Two electrons in an oblate quantum dot

Two electrons in a trap with frequencies 1, 1 and 1.5 have the relative Hamiltonian H = p² + ¼[x² + y² + 2.25z²] + λ/r on ℝ³, in oscillator units, with λ = 20. E₁ ≤ E₂ ≤ … are its triplet levels that are even in z, with angular momentum 3 about that axis.

Bounds, including ρ, are rounded outwards (lower ones down, upper ones up). Gaps come from the printed numbers.

At λ = 0, the levels 1.5(i + ½) + (j + 1), with i even and j = 3, 5, …, begin with 4.75 at (0, 3), 6.75 at (0, 5), 7.75 at (2, 3), 8.75 at (0, 7), 9.75 at (2, 5), 10.75 at (0, 9), 10.75 at (4, 3), 11.75 at (2, 7), 12.75 at (0, 11), 12.75 at (4, 5) and 13.75 at (2, 9). The tangent 20/r ≥ 30/3.88 − 10r²/3.88³ takes 0.6848 off each squared trap frequency, leaving modes 1.25108 and 0.56143. So E₁ ≥ 10.603 from 7.73196 + 0.5 × 1.25108 + 4 × 0.56143 and E₂ ≥ 11.726 from 7.73196 + 0.5 × 1.25108 + 6 × 0.56143.

Trial functions are rᵏ Y(l, m = 3) exp(−0.3r²), with θ the angle from the z axis and |l| ≤ k ≤ D. H sends rᵏ to [l(l + 1) − k(k + 1)]rᵏ⁻² + λrᵏ⁻¹ + (1.2k + 1.8)rᵏ + (−0.11 + 0.3125 cos²θ)rᵏ⁺², and between l = 3, 5 and 7, cos²θ has diagonal 1/9, 41/117, 93/221 and couplings √(16/891) and √(72/1859).

Levels rise with λ, and if Eₙ₊₁ ≥ ρ, a state with mean η < ρ and variance σ² proves Eₙ ≥ η − σ²/(ρ − η). So start from E₁₁ ≥ 13.75, and raise λ while the Ritz value of E₁₀ (D = 28) stays under that.
λ | Ritz values just below η | η − σ²/(ρ − η) | from here on
3 | 11.61, 11.66, 12.57, 13.55 | 13.6280 − (1.4×10⁻¹¹)/(13.75 − 13.6280) | E₁₀ ≥ 13.627
3 | 10.62, 11.61, 11.66, 12.57 | 13.5489 − (1.2×10⁻¹¹)/(13.627 − 13.5489) | E₉ ≥ 13.548
6.5 | 10.78, 11.61, 12.59, 12.69 | 13.5055 − (1.1×10⁻¹¹)/(13.548 − 13.5055) | E₈ ≥ 13.505
9 | 10.48, 11.51, 12.30, 13.27 | 13.4021 − (2.0×10⁻¹²)/(13.505 − 13.4021) | E₇ ≥ 13.402
9 | 9.65, 10.48, 11.51, 12.30 | 13.2666 − (1.0×10⁻¹³)/(13.402 − 13.2666) | E₆ ≥ 13.266
12.5 | 8.87, 10.67, 11.46, 12.51 | 13.2303 − (2.6×10⁻¹³)/(13.266 − 13.2303) | E₅ ≥ 13.23
15 | 9.59, 11.38, 12.14 | 13.1928 − (1.4×10⁻¹³)/(13.23 − 13.1928) | E₄ ≥ 13.192
18.5 | 10.57, 12.33 | 13.0707 − (4.1×10⁻¹⁵)/(13.192 − 13.0707) | E₃ ≥ 13.07

At λ = 20, take ρ = 13.07. On the lowest two Ritz vectors, each negative eigenvalue μ of H − ρ against (H − ρ)² gives one of Lehmann's lower bounds ρ + 1/μ, from E₂ down. E₁'s gap is relative to its Coulomb shift 6.22.
D | functions | E₂ | E₁ | σ² for E₁ | gap | time
4 | 2 | [10.68, 16.93] | ≤ 11.553 | 2.1 | – | 5 ms
6 | 6 | [10.99, 13.35] | ≤ 11.031 | 0.32 | – | 7 ms
8 | 12 | [11.09, 12.82] | [10.78, 10.98] | 0.027 | 3.2% | 9 ms
12 | 30 | [12.7223, 12.7321] | [10.973422, 10.973449] | 5.5×10⁻⁵ | 0.00043% | 20 ms
16 | 56 | [12.731761, 12.731781] | [10.973444135, 10.973444164] | 5.9×10⁻⁸ | 4.7×10⁻⁷% | 30 ms
For E₁ alone, ρ = 11.726 would have served too. E₁'s trial state has weights 0.9277, 0.0679, 0.0041, 0.0002 in l = 3, 5, 7, 9, and under 0.0001 in each other l.